Bosons with attraction between neighbours on the triangular superlattice at filling 1

Each site of the infinite triangular superlattice (a triangular lattice with A on one of its three sublattices and B on the others) holds any number of bosons, n = b†b. An A site (1/3 of all) has 6 AB bonds, and a B site has 3 AB bonds and 3 BB bonds.
H = −Σ_AB K_ij − 2 Σ_BB K_ij − (1/3) Σ_AB n_i n_j − (2/3) Σ_BB n_i n_j + Σ u_i, with K_ij = b_i†b_j + h.c. and u = 10n(n − 1), to which B sites add 12n.
Bound e, the lowest energy per site at mean density ⟨n⟩ = 1.

Bounds and percentage ranges are rounded outwards (lower ends down, upper ends up). Gaps and other percentages come from the printed numbers.

Anderson's bound writes H as a sum of overlapping cluster Hamiltonians h, each at least its lowest level. A chemical potential handles the density: replacing u by v = u − 8.2n shifts e by −8.2. Each h conserves N = Σ n, so small N can be diagonalized (levels at or near the minimum are rounded down, to certified floors). For the tail of large N, h is bounded by a sum of one-site floors, since ±K_ij ≤ n_i + n_j, and 2n_i n_j ≤ n_i² + n_j².
An AB bond, from A to B, has h = −K₁₂ − (1/3)n₁n₂ + (1/6)v₁ + (1/9)v₂. On |0, 2⟩, |1, 1⟩, |2, 0⟩ it is [46/15, −√2, 0; −√2, −23/18, −√2; 0, −√2, 0.6]. For N = 0…3 the lowest levels are 0, −1.814, −2.3308, −1.695. For whole n the floor is 1.5n² − (121/30)n ≥ 2n − 91/15 on A and (17/18)n² − (76/45)n ≥ 2n − 3.6 on B, so h ≥ 2N − 29/3, which is at least −1.6667 from N = 4 on.
A BB bond has h = −2K₁₂ − (2/3)n₁n₂ + (2/9)(v₁ + v₂). On |1, 1⟩, |2, 0⟩ (symmetrized) it is [46/45, −4; −4, 92/15]. For N = 0…2 the lowest levels are 0, −1.156, −1.1689. For whole n the floor is (17/9)n² − (152/45)n ≥ 2n − 157/45 on each end, so h ≥ 2N − 314/45, which is at least −0.9778 from N = 3 on.
So e ≥ 8.2 + 2 × (−2.3308) − 1.1689 ≥ 2.369.

For the star of bonds around an A site, let h be 0.53u − 5.61n at the centre, plus the mean of 0.3u − 2.24n − 2.88K − 1.4n n_centre over its 6 AB neighbours. For N = 0…10 the lowest levels are 0, −5.838, −6.479, −6.977, −7.353, −7.613, −7.7512, −7.7522, −7.593, −7.27, −6.791, and none is below −6.167 from there to N = 15. For whole n the floor is 4.6n² − 13.79n ≥ 0.9n − 10.98 on the centre and (23/60)n² − (113/150)n ≥ 0.9n − 133/75 on each of 6 tips, so h ≥ 0.9N − 21.62, which is at least −7.22 from N = 16 on.
For the star of bonds around a B site, let h be 0.56u − 6.98n at the centre, plus the mean of 0.235u − 2.815n − 1.56K − 0.3n n_centre over its 3 AB neighbours, plus the mean of 0.29u − 3.14n − 3K − n n_centre over its 3 BB neighbours. For N = 0…10 the lowest levels are 0, −2.2, −3.702, −4.961, −6.015, −6.836, −7.394, −7.6693, −7.66, −7.394, −6.878, and none is below −6.101 from there to N = 15. For whole n the floor is 4.95n² − 10.42n ≥ 1.5n − 6.97 on the centre, (11/15)n² − (269/120)n ≥ 1.5n − 4.625 on each of 3 tips and 0.8n² − (139/75)n ≥ 1.5n − 263/75 on each of 3 tips, so h ≥ 1.5N − 31.365, which is at least −7.365 from N = 16 on.
The stars add up to H with u replaced by u − 11.24n, so e ≥ 11.24 + 1/3 × (−7.7522) + 2/3 × (−7.6693) ≥ 3.543.

Trial states bound e from above. The best Gutzwiller product of one-site states that was found has probabilities P(0), P(1), … ≈ 0.046, 0.666, 0.274, 0.014, <0.001, … with |⟨b⟩| = 0.89 on A, and 0.257, 0.620, 0.118, 0.005, <0.001, … with |⟨b⟩| = 0.83 on B. From its unrounded amplitudes, on-site energy 10.8766, neighbours' interaction −1.2375 and hopping −5.6657 give e ≤ 3.974. Products of clusters of 2 and 1 sites, holding 1/3 of the BB bonds, give 3.956. Those of 3 sites, holding 1/3 of the AB bonds and 1/3 of the BB bonds, give 3.936. Those of 4 sites, holding 5/12 of the AB bonds and 5/12 of the BB bonds, give 3.924.

In the table, a cluster's bonds first have equal weights within a class, each with its share of its ends. Then each u, n, K_ij and n_i n_j gets its own weight. The chemical potential is optimized for every entry. Sectors up to the listed N are certified one by one, on symmetric states, which hold the lowest level by Perron–Frobenius. A star's rim is the bonds among its tips. Gaps from the reweighted bounds to 3.924 are relative to T = 5.68, the size of the hopping energy in the cluster product.
clusters | sites | N ≤ | states in the largest sector | e ≥ (equal) | e ≥ (reweighted) | gap | seconds
bonds | 2, 2 | 24 | 25 | 2.370 | 2.464 | 26% | 0.2
triangles | 3 | 7 | 20 | 2.867 | 2.867 | 19% | 0.04
two triangles on one bond | 4, 4 | 8 | 95 | 3.169 | 3.219 | 12% | 0.5
stars | 7, 7 | 17 | 6077 | 3.501 | 3.544 | 6.7% | 4
stars with their rims | 7, 7 | 17 | 17739 | 3.503 | 3.548 | 6.6% | 11

Once averaged over the lattice's symmetries, a state has the same ⟨n⟩, ⟨u⟩ and ⟨K⟩ throughout each class, and reweighting exploits that. The optimum of the equally weighted stars with their rims has these uncertified averages:
part | averages | its best share of the class's u or K
α: 1 A site of degree 6 | ⟨n⟩ = 1.26, ⟨u⟩ = 6.25 | 0.65
β: 6 B sites of degree 3 | ⟨n⟩ = 0.92, ⟨u⟩ = 13.57 | 0.44
6 AB bonds α–β | ⟨K⟩ = 1.55 | 0.60
6 BB bonds β–β | ⟨K⟩ = 1.46 | 0.41
γ: 1 B site of degree 6 | ⟨n⟩ = 0.85, ⟨u⟩ = 12.44 | 0.37
δ: 3 A sites of degree 3 | ⟨n⟩ = 1.19, ⟨u⟩ = 4.99 | 0.35
ε: 3 B sites of degree 3 | ⟨n⟩ = 0.86, ⟨u⟩ = 12.26 | 0.19
3 AB bonds γ–δ | ⟨K⟩ = 1.45 | 0.35
3 BB bonds γ–ε | ⟨K⟩ = 1.37 | 0.59
6 AB bonds δ–ε | ⟨K⟩ = 1.48 | 0.05
After reweighting, ⟨u⟩ = 5.76 on A sites, ⟨u⟩ = 13.00 on B sites, ⟨K⟩ = 1.51 on AB bonds and ⟨K⟩ = 1.42 on BB bonds. Leaving the weights of n, of u or of the bonds unoptimized gives 3.522, 3.522 or 3.513. With all weights free, also making equivalent sites agree on every P(n) up to n = 4 adds nothing visible. Thus 3.548 ≤ e ≤ 3.924, and the Gutzwiller bound is too high by 0.88% to 7.5% of T.

With the hopping scaled by s, using reweighted stars:
s | e ≥ | Gutzwiller e ≤ | its largest |⟨b⟩|
1/4 | 6.546 | 6.667 | 0
1/2 | 6.000 | 6.339 | 0.67
3/4 | 4.920 | 5.300 | 0.82
5/4 | 2.016 | 2.493 | 0.93
3/2 | 0.391 | 0.910 | 0.96
2 | −3.049 | −2.457 | 0.98
As e is concave in s, the true hopping energy at s = 1 is at least (−3.049 − 3.924)/1 = −6.973 and at most (3.924 − 6)/0.5 = −4.152.